Band minimum with Rashba spin–orbit coupling and a Zeeman term, in a hexagonal lattice with plane group p6

A spin-½ particle in the infinite plane has H = p² + 1.5 p₁σy − 1.5 p₂σx + σz + V, where p₁ and p₂ are the components of −i∇ along ∇x and across it (on the side of ∇y), and

V = 0.8 C₁ − 1.5 C₂
C₁ = cos(3x − y) + cos(2x − 3y) + cos(x + 2y)
C₂ = cos 3x + cos 3y + cos(3x − 3y)

The coordinates are the phases bᵢ·r of the cell's reciprocal basis, so ∇² = ∂x² + ∂x∂y + ∂y², with energies in units of ħ²b₁²/2m. Reciprocal vectors G = (h, j) have integer entries, and |G|² = h² + hj + j². Bound its least energy E₁ over all Bloch vectors.

Bounds are rounded outwards (lower ones down, upper ones up), and squared distances are rounded up. Percentages come from the printed numbers.

Term by term V ≥ −(0.8×3 + 1.5×3) = −6.9, and subdividing the cell proves V ≥ v = −5.71. First bound E₀, the least energy of p² + V, whose eigenfunction is positive and so fully symmetric.

function | t = p² | mean square
f₁ = 1 | 0 | 1
f₂ = cos x + cos y + cos(x − y) | 1 | 3/2
f₃ = cos 2x + cos 2y + cos(2x − 2y) | 4 | 3/2
f₄ = cos(3x − y) + cos(2x − 3y) + cos(x + 2y) | 7 | 3/2
f₅ = cos 3x + cos 3y + cos(3x − 3y) | 9 | 3/2
f₆ = cos(4x − y) + cos(3x − 4y) + cos(x + 3y) | 13 | 3/2
f₇ = cos(5x − 3y) + cos(3x + 2y) + cos(2x − 5y) | 19 | 3/2
f₈ = cos(6x − 3y) + cos(3x − 6y) + cos(3x + 3y) | 27 | 3/2
f₉ = cos(6x − 4y) + cos(4x + 2y) + cos(2x − 6y) | 28 | 3/2
f₁₀ = cos(6x − y) + cos(5x − 6y) + cos(x + 5y) | 31 | 3/2
f₁₁ = cos 6x + cos 6y + cos(6x − 6y) | 36 | 3/2

C₁f₁ = f₄
C₂f₁ = f₅
Vf₁ = 0.8 f₄ − 1.5 f₅
C₁f₅ = (1/2) f₂ + (1/2) f₃ + (1/2) f₆ + (1/2) f₇ + (1/2) f₉ + (1/2) f₁₀
C₂f₅ = (3/2) f₁ + f₅ + f₈ + (1/2) f₁₁
Vf₅ = −2.25 f₁ + 0.4 f₂ + 0.4 f₃ − 1.5 f₅ + 0.4 f₆ + 0.4 f₇ − 1.5 f₈ + 0.4 f₉ + 0.4 f₁₀ − 0.75 f₁₁

Orthogonal to f₁ and f₅, p² + V ≥ t + v ≥ 1 − 5.71 = −4.71. So E = −4.725 is a lower bound if the Schur complement of p² + V − E on f₁ and f₅ is nonnegative. Each other function lowers that by at most the product of its couplings over t + v − E, which leaves [[a, b], [b, c]], with
a = 4.725 − 0.96/6.015 ≥ 4.5653
c = 18.3375 − 0.24/0.015 − 0.24/3.015 − 0.24/12.015 − 0.24/18.015 − 3.375/26.015 − 0.24/27.015 − 0.24/30.015 − 0.84375/35.015 ≥ 2.0538
b = −2.25
As a > 0 and ac ≥ b², E₀ ≥ −4.725. From above, f₁ + u f₅ has energy (−4.5 u + 11.25 u²)/(1 + 1.5 u²), and u = 0.19 gives E₀ ≤ −0.425. More functions give −0.594 ≤ E₀ ≤ −0.593.

Without V the least energy is min [p² − √(2.25 p² + 1)] = −145/144, so E₁ ≥ −6.72. Multiplying the minimizing spinor plane wave by that eigenfunction gives E₁ ≤ E₀ − 145/144 ≤ −1.59. Completing squares, H = (p₁ + 0.75σy)² + (p₂ − 0.75σx)² − 1.125 + 1σz + V. A gauge field, even a matrix one, can't bring the kinetic energy below that of the spinor's modulus, so this diamagnetic inequality gives E₁ ≥ E₀ − 1.125 − 1 ≥ −2.72. Or give a share s of p² to the spin terms and the rest to V, and add the two parts' least energies. These rows include the best of s = 0.1, 0.2, …, 0.9:

s | spin part ≥ | lattice part ≥ | E₁ ≥
0.2 | −2.91 | −0.79 | −3.70
0.4 | −1.59 | −1.13 | −2.72
0.6 | −1.21 | −1.78 | −2.99

V's symmetries, with the spin turned to match, leave 1/6 of the zone, a triangle with corners Γ = (0, 0), K′ = (2/3, −1/3) and K = (1/3, 1/3). Keep 374 spinor waves, and use H ≥ p² − 1.5 |p| − 6.71 on the rest, with |p| ≥ |G| − max |k|, in a Schur complement at energy 0.4, to get a lower matrix. Cut the domain into cells, and let μ be the lower matrix's least eigenvalue at k, which is at most the lowest band there. For any point c, μ − |k − c|² is concave in k, so its least value at the corners bounds the whole cell. With rounded entries, eight triangles give E₁ ≥ −1.92:

corners | μ there | c | squared distance to c | least difference
Γ, (1/6, −1/12), (1/6, 1/6) | −1.89, −1.89, −1.89 | (0.08, 0.08) | 0.02, 0.03, 0.03 | −1.92
(1/6, −1/12), (1/3, −1/6), (1/6, 1/6) | −1.89, −1.89, −1.89 | (0.25, 0) | 0.03, 0.03, 0.03 | −1.92
(1/6, 1/6), (1/3, −1/6), (1/3, 1/12) | −1.89, −1.89, −1.89 | (0.25, 0) | 0.03, 0.03, 0.03 | −1.92
(1/6, 1/6), (1/3, 1/12), K | −1.89, −1.89, −1.89 | (0.25, 0.25) | 0.03, 0.03, 0.03 | −1.92
(1/3, −1/6), (1/2, −1/4), (1/2, 0) | −1.89, −1.89, −1.89 | (0.42, −0.08) | 0.03, 0.03, 0.02 | −1.92
(1/3, −1/6), (1/2, 0), (1/3, 1/12) | −1.89, −1.89, −1.89 | (0.42, −0.08) | 0.03, 0.02, 0.03 | −1.92
(1/3, 1/12), (1/2, 0), K | −1.89, −1.89, −1.89 | (0.42, 0.17) | 0.03, 0.03, 0.03 | −1.92
(1/2, −1/4), K′, (1/2, 0) | −1.89, −1.89, −1.89 | (0.58, −0.17) | 0.02, 0.03, 0.03 | −1.92

Ritz's value at M = (1/2, 0) gives E₁ ≤ −1.88898. The slack is the distance to the best upper bound, as a share of E₀ − E₁ ≈ 1.30. Now bisect the worst cell repeatedly, each half keeping its parent's bound if that is better. Here the corner values and distances aren't rounded.

method | E₁ ≥ | slack | time
diamagnetic | −2.72 | 64% | –
sharing, s = 0.4 | −2.72 | 64% | –
one triangle | −2.00 | 8.5% | 0.2 s
eight triangles | −1.910 | 1.6% | 2.2 s
30 triangles | −1.8945 | 0.42% | 8.4 s
120 triangles | −1.8904 | 0.11% | 35 s
500 triangles | −1.88933 | 0.027% | 140 s

So −1.88933 ≤ E₁ ≤ −1.88898. At Γ the band is at least −1.8826, so the minimum isn't there. The spin terms gain between 1.28 and 1.29 times what they do without V. At other couplings:

spin–orbit terms times | E₀ − E₁ | without V | a near-best k
0.5 | [1.04, 1.05] | 1.00 | (0, 0)
1 | [1.29, 1.30] | 1.01 | (0.50, 0)
1.5 | [2.12, 2.13] | 1.46 | (0, 0)